Model of an ion on its first red and second blue sidebands with a Kerr term: which of two sectors lies lower

A doublet (σz = ±1, σ₊ = σ₋† = |↑⟩⟨↓|) couples to an untruncated oscillator a. In units of a's quantum,
H = a†a + 0.25σz + 0.25a†²a² + 0.6(aσ₊ + a†σ₋) + 0.3(a†²σ₊ + a²σ₋).
E₁ is the lowest energy among the states that H connects to |0,↓⟩ (no quanta), and E₂ the same for |0,↑⟩. Enclose E₂ − E₁.

Bounds, which may include a small safety margin, are rounded outwards (lower ones down, upper ones up), and pivots are rounded down. Gaps come from the printed numbers.

First sector. aσ₊ annihilates |0,↓⟩, and a†²σ₊ and a†σ₋ alternately generate |0,↓⟩, |2,↑⟩, |3,↓⟩, |5,↑⟩, |6,↓⟩, …. In this chain d(n) = ⟨n|H|n⟩ and β(n) = ⟨n−1|H|n⟩², counting sites from 0.
|3j,↓⟩: d(2j) = 3j − 0.25 + 0.25(3j)(3j−1) = 2.25j² + 2.25j − 0.25, β(2j) = 0.36(3j).
|3j+2,↑⟩: d(2j+1) = (3j+2) + 0.25 + 0.25(3j+2)(3j+1) = 2.25j² + 5.25j + 2.75, β(2j+1) = 0.09(3j+2)(3j+1).
Thus d = −0.25, 2.75, 4.25, 10.25, 13.25, 22.25, 26.75, 38.75, … and β = 0, 0.18, 1.08, 1.8, 2.16, 5.04, 3.24, 9.9, ….

Second sector. a²σ₋ annihilates |0,↑⟩, and a†σ₋ and a†²σ₊ alternately generate |0,↑⟩, |1,↓⟩, |3,↑⟩, |4,↓⟩, |6,↑⟩, ….
|3j,↑⟩: d(2j) = 3j + 0.25 + 0.25(3j)(3j−1) = 2.25j² + 2.25j + 0.25, β(2j) = 0.09(3j)(3j−1).
|3j+1,↓⟩: d(2j+1) = (3j+1) − 0.25 + 0.25(3j+1)(3j) = 2.25j² + 3.75j + 0.75, β(2j+1) = 0.36(3j+1).
Thus d = 0.25, 0.75, 4.75, 6.75, 13.75, 17.25, 27.25, 32.25, … and β = 0, 0.36, 0.54, 1.44, 2.7, 2.52, 6.48, 3.6, ….

In the first sector, ψ = (20, −3, 1) has Σψ² = 410 and Σdψ² = −100 + 24.75 + 4.25 = −71, and the links subtract 2(60√0.18 + 3√1.08) ≥ 57.14, so ⟨H⟩ ≤ (−71 − 57.14)/410 ≤ −0.312. For any weight q > 0, a link can lower the energy by at most qψ(n)² + (β/q)ψ(n−1)², by a completed square. So H ≥ diag R, with R(n) = d(n) − q(n) − β(n+1)/q(n+1) and q(0) = 0. In the second sector, q(2j) = 1.5(3j) and q(2j+1) = 1.5(3j+1) give
R(2j) = 2.25j² + 2.25j + 0.25 − 1.5(3j) − 0.24 = 2.25j² − 2.25j + 0.01,
R(2j+1) = 2.25j² + 3.75j + 0.75 − 1.5(3j+1) − 0.06(3j+2) = 2.25j² − 0.93j − 0.87.
Beyond site 3, R(n) ≥ R(4) = 4.51 ≥ x = −0.189, so there the pivots of H − x, eliminated inwards by p(n) = d(n) − x − β(n+1)/p(n+1), are at least q(n). From q(4) = 9, rounding down:
p(3): 6.939 − 2.7/9 → 6.639
p(2): 4.939 − 1.44/6.639 → 4.722
p(1): 0.939 − 0.54/4.722 → 0.824
p(0): 0.439 − 0.36/0.824 → 0.002
All are positive, so E₂ ≥ −0.189 > −0.312 ≥ E₁.

Conversely, for E₂, ψ = (50, −36, 6, −1) has Σψ² = 3833 and Σdψ² = 625 + 972 + 171 + 6.75 = 1774.75, and the links subtract 2(1800√0.36 + 216√0.54 + 6√1.44) ≥ 2491.8, so ⟨H⟩ ≤ (1774.75 − 2491.8)/3833 ≤ −0.187. For E₁, q(2j) = 1.25(3j) and q(2j+1) = 1.25(3j+2) give
R(2j) = 2.25j² + 2.25j − 0.25 − 1.25(3j) − 0.072(3j+1) = 2.25j² − 1.716j − 0.322,
R(2j+1) = 2.25j² + 5.25j + 2.75 − 1.25(3j+2) − 0.288 = 2.25j² + 1.5j − 0.038.
Beyond site 3, R(n) ≥ R(4) = 5.246 ≥ x = −0.315, and from q(4) = 7.5:
p(3): 10.565 − 2.16/7.5 → 10.277
p(2): 4.565 − 1.8/10.277 → 4.389
p(1): 3.065 − 1.08/4.389 → 2.818
p(0): 0.065 − 0.18/2.818 → 0.001
Hence 0.123 ≤ E₂ − E₁ ≤ −0.187 + 0.315 = 0.128.

With more digits, and the two gaps' sum relative to the splitting of about 0.126:
last site kept | E₁ | E₂ | both gaps/splitting | decided | time
1 | [−0.3149, −0.3088] | [−0.190, −0.149] | 0.37 | yes | 7 ms
2 | [−0.31403, −0.31367] | [−0.1877, −0.1856] | 0.020 | yes | 7 ms
3 | [−0.3138798, −0.3138738] | [−0.187415, −0.187336] | 6.7e-4 | yes | 7 ms
4 | [−0.31387720, −0.31387707] | [−0.18738659, −0.18738568] | 8.3e-6 | yes | 7 ms
So 0.1264904 ≤ E₂ − E₁ ≤ 0.1264916 from the last row, against 0.5 without the coupling. The last row's upper states have ⟨a†a⟩ ≈ 0.0481 and ⟨σz⟩ ≈ −0.956, against ⟨a†a⟩ ≈ 0.370 and ⟨σz⟩ ≈ 0.311 (uncertified).

With the couplings scaled by λ:
λ | E₂ − E₁
0.25 | [0.461, 0.462]
0.5 | [0.369, 0.370]
0.75 | [0.252, 0.253]
1 | [0.126, 0.127]
1.25 | [−0.00196, −0.00195]
1.5 | [−0.129, −0.128]
2 | [−0.356, −0.355]
Both levels are continuous in λ, so they cross between λ = 1 and 1.25.